Two-dimensional OHe⁹⁺ at a bond length of 0.25, odd in x: finding a lower bound with a short, complete proof

An electron moves in the xz plane around two fixed nuclei on the z axis: A, of charge 8, at z = −0.125, and B, of charge 2, at z = 0.125. Its distances are a from A and b from B. E is the lowest level that is odd in x. In atomic units, without the constant Coulomb energy between A and B,
  H = −∇²/2 + V, with V = −8/a − 2/b.
A large variational calculation gives E ≈ −19.9716 (computed), and the continuum for this symmetry starts at 0. The task is to prove a lower bound without a basis set.

Use the elliptic coordinates λ = 4(a + b) and μ = 4(a − b), and let p = λ² − μ², so that λ ≥ 1, −1 ≤ μ ≤ 1 and V = 48μ/p − 80λ/p. The lowest state is unique and has no nodes beyond those that its symmetry forces, so it is χ times a function of λ and μ, where χ = x. As ∇²χ = 0, ∇²(χf) = χΔf, where Δf = ∇²f + 2∇χ·∇f/χ. Then
  |∇λ|² = 64(λ² − 1)/p, |∇μ|² = 64(1 − μ²)/p, ∇λ·∇μ = 0, Δλ = 192λ/p, Δμ = −192μ/p.

The local energy of φ = χ exp(−S) is
  W = Hφ/φ = V + ΔS/2 − |∇S|²/2.
For any state ψ of this form, integration by parts gives ⟨ψ|H − W|ψ⟩ = ∫|∇ψ − ψ∇φ/φ|²/2 ≥ 0, so E ≥ inf W (Barta's inequality). Here S must be finite inside the region. It may have cusps, but no kink across a line, which would add a delta function to W. To be checked by hand, the proof must be short, so allow at most 15 terms in the numerator of W minus a constant, as one fraction in λ and μ. Limits are for ε → 0⁺. Proved bounds are rounded outwards.

A beam search adds simple terms to S one at a time, within that limit, with constants sized from the variational calculation. At each step it keeps up to three forms of S, judged by their gap to the computed E and the length of the numerator, and in all it tries about 80. The steps below retrace the winning form, and show in hindsight that all but the last fall short of the final bound. Each new term is compared with others that are picked afterwards, from those that do clearly worse, or from the best few of those that are too long for the search.

Start with S = αλ + βμ, for which
  W = −32α²(λ² − 1)/p − 32β²(1 − μ²)/p + 16(6α − 5)λ/p + 48(1 − 2β)μ/p.
A search over simple configurations finds a few that bound inf W from above.
  At λ = 1 + ε, μ = 1 (at B), εW tends to C₁ = 48α − 48β − 16, which must not be negative.
  At λ = 3, μ = −1 (on the axis, 0.25 from A), W is W₁ = −32α² + 36α + 12β − 36.
So inf W ≤ W₁ + C₁/4 = −32α² + 48α − 40 = −22 − 2(4α − 3)². Whatever the coefficients, that is at most −22.

Some candidates for a term γf, with all the coefficients optimized (computed):
  f | terms in the numerator | best γ | inf W
  ln(3 + λ + μ) | 15 | no gain (meaning under about 1% of what is left to gain)
  μ² | 7 | −0.048 | −20.31
  ln(λ) | 7 | no gain
  λ/(3 + λ) | 17 | no gain
  μ⁶ | 11 | −0.020 | −21.08
Another candidate within the limit, ln(4 − μ), does better at this step. But the winning form has f = μ², for which Δf = 128(1 − 4μ²)/p, so that S = αλ + βμ + γμ² and
  W = 64γ(1 − μ²)/p − 32α²(λ² − 1)/p + 16(6α − 5)λ/p + 48(1 − 2β)μ/p − 192γμ²/p − 32(1 − μ²)(β + 2γμ)²/p.
A search over simple configurations finds a few that bound inf W from above.
  At λ = 2, μ = −0.5 (0.19 from A), W is W₁ = −128α²/5 − 32β²/5 + 64βγ/5 − 32γ²/5 + 256α/5 + 64β/5 − 736/15.
  At λ = 3, μ = −0.75 (0.28 from A), W is W₂ = −4096α²/135 − 224β²/135 + 224βγ/45 − 56γ²/15 + 512α/15 + 128β/15 − 256γ/27 − 1472/45.
  At λ = 2, μ = 1 (on the axis, 0.13 from B), W is W₃ = −32α² + 64α − 32β − 64γ − 112/3.
  At λ = 3, μ = 0 (in the midplane), W is W₄ = −256α²/9 − 32β²/9 + 32α + 64γ/9 − 80/3.
So inf W ≤ 11W₁/25 + 3W₂/20 + 7W₃/100 + 17W₄/50 = −31192α²/1125 − 4808β²/1125 + 2392βγ/375 − 422γ²/125 + 5376α/125 + 584β/125 − 784γ/225 − 4772/125, which is concave. Whatever the coefficients, that is at most −20.22.

Some candidates for a term δf, with all the coefficients optimized (computed):
  f | terms in the numerator | best δ | inf W
  ln(3 + λ + μ) | 21 | −0.13 | −20.19
  λμ | 11 | no gain
  λμ² | 13 | no gain
  ln(λ) | 9 | −0.035 | −20.14
  ln(2 + μ) | 13 | −0.087 | −20.25
  ln(1.3 − μ²) | 15 | 0.0033 | −20.29
  λ/(2 + λ) | 27 | −0.16 | −20.10
The winning form has f = ln(λ), for which Δf = 64(1/λ² + 2)/p, so that S = αλ + βμ + γμ² + δ ln(λ) and
  W = −32δ(λ² − 1)/(λ²p) + 64γ(1 − μ²)/p + 96δ/p + 16(6α − 5)λ/p + 48(1 − 2β)μ/p − 192γμ²/p − 32(δ/λ + α)²(λ² − 1)/p − 32(1 − μ²)(β + 2γμ)²/p.
A search over simple configurations finds a few that bound inf W from above.
  At λ = 2, μ = −2/3 (0.17 from A), W is W₁ = −27α² − 27αδ − 5β² + 40βγ/3 − 80γ²/9 − 27δ²/4 + 54α + 18β − 14γ + 81δ/4 − 54.
  At λ = 3, μ = −1/3 (0.33 from A), W is W₂ = −144α²/5 − 96αδ/5 − 16β²/5 + 64βγ/15 − 64γ²/45 − 16δ²/5 + 162α/5 + 18β/5 + 4γ + 38δ/5 − 144/5.
  At λ = 1, μ = 0 (between A and B, in the midplane), W is W₃ = −32β² + 96α + 64γ + 96δ − 80.
  At λ = 3, μ = 1 (on the axis, 0.25 from B), W is W₄ = −32α² − 64αδ/3 − 32δ²/9 + 36α − 12β − 24γ + 76δ/9 − 24.
  At λ = 7, μ = 1 (on the axis, 0.75 from B), W is W₅ = −32α² − 64αδ/7 − 32δ²/49 + 14α − 2β − 4γ + 66δ/49 − 32/3.
So inf W ≤ 3W₁/10 + 9W₂/20 + W₃/20 + 17W₄/100 + 3W₅/100 = −1373α²/50 − 21673αδ/1050 − 227β²/50 + 148βγ/25 − 248γ²/75 − 360653δ²/88200 + 1053α/25 + 123β/25 − 17γ/5 + 1390999δ/88200 − 939/25, which is concave. Whatever the coefficients, that is at most −20.064.

Some candidates for a term ηf, with all the coefficients optimized (computed):
  f | terms in the numerator | best η | inf W
  ln(2 + μ) | 19 | −0.084 | −20.075
  λμ | 14 | no gain
  1/λ | 11 | −0.024 | −20.096
  μ⁵ | 14 | −0.0032 | −20.081
  μ/λ | 15 | no gain
  μ⁴ | 12 | −0.0038 | −20.136
  μ³ | 11 | −0.0059 | −20.033
  μ²/(0.5 + μ²) | 33 | −0.0052 | −20.115
The winning form has f = μ³, for which Δf = 192(2μ − 5μ³)/p, so that S = αλ + βμ + γμ² + δ ln(λ) + ημ³.
The optimum has α ≈ 0.781, β ≈ 0.518, γ ≈ −0.0447, δ ≈ −0.0366 and η ≈ −0.00587. To leave room to round the coefficients, aim for E ≥ −20.04. No short proof of that is found, so settle for E ≥ −20.06.

Round the coefficients to fractions one at a time, optimizing the rest again. Repeat with larger denominators, and keep the shortest proof found. With S = 0.78λ + 0.518μ − 0.045μ² − 0.036 ln(λ) − 0.006μ³,
  p(V + 20.06) = 20.06λ² − 80λ + 48μ − 20.06μ²
  pΔS/2 = −1.152/λ² − 2.304 + 74.88λ − 2.88 − 50.88μ + 11.52μ² + 2.88μ³
  p|∇S|²/2 = 32(0.78 − 0.036/λ)²(λ² − 1) + 32(1 − μ²)(0.518 − 0.09μ − 0.018μ²)²
The variables separate, as p(W + 20.06) = F + G with
  F = −1.110528/λ² − 1.79712/λ + 17.123328 − 3.32288λ + 0.5912λ²
  G = −2.88 − 2.88μ − 8.54μ² + 2.88μ³ − 32(1 − μ²)(0.518 − 0.09μ − 0.018μ²)²
Numerically, F is lowest near λ = 1.00, at 11.484, and G near μ = −0.13, at −11.473. As p > 0, it is enough to prove F ≥ 11.48 and G ≥ −11.48.
Clearing the denominators of F,
  N = 31250λ²(F − 11.48) = −34704 − 56160λ + 176354λ² − 103840λ³ + 18475λ⁴
Put λ = 1 + w, with w ≥ 0. Then
  N = 125 + 58928w − 24316w² − 29940w³ + 18475w⁴
Rounding each coefficient down gives N ≥ 40Q, where
  Q = 3 + 1450w − 625w² − 750w³ + 450w⁴
    Its terms come closest to cancelling near w = 1.6, so try simple squares, including some that are small there, and choose among them by linear programming:
    = 10w(14 + 11w)(3 − 2w)² + 3 + 190w + 65w² + 10w³ + 10w⁴
Clearing the denominators of G,
  M = 31250(11.48 + G) = 426 + 3240μ + 11997μ² − 6480μ³ − 10872μ⁴ + 3240μ⁵ + 324μ⁶
Put μ = 2v − 1, with 0 ≤ v ≤ 1. Then
  M = 1875 + 35100v − 245340v² + 503424v³ − 355392v⁴ + 41472v⁵ + 20736v⁶ = 2v(1 − 3v + 2v²)²(11000 + 981v) + (1 − v)(207 + 2630v)(3 − 7v)² + (1 − v)²(12 + 11v + v² + 11492v⁴) + 479v⁴ + 1396v⁶
In the final forms, every term is a product of squares and of factors that are nonnegative in the allowed ranges, so W ≥ −20.06 everywhere, and E ≥ −20.06.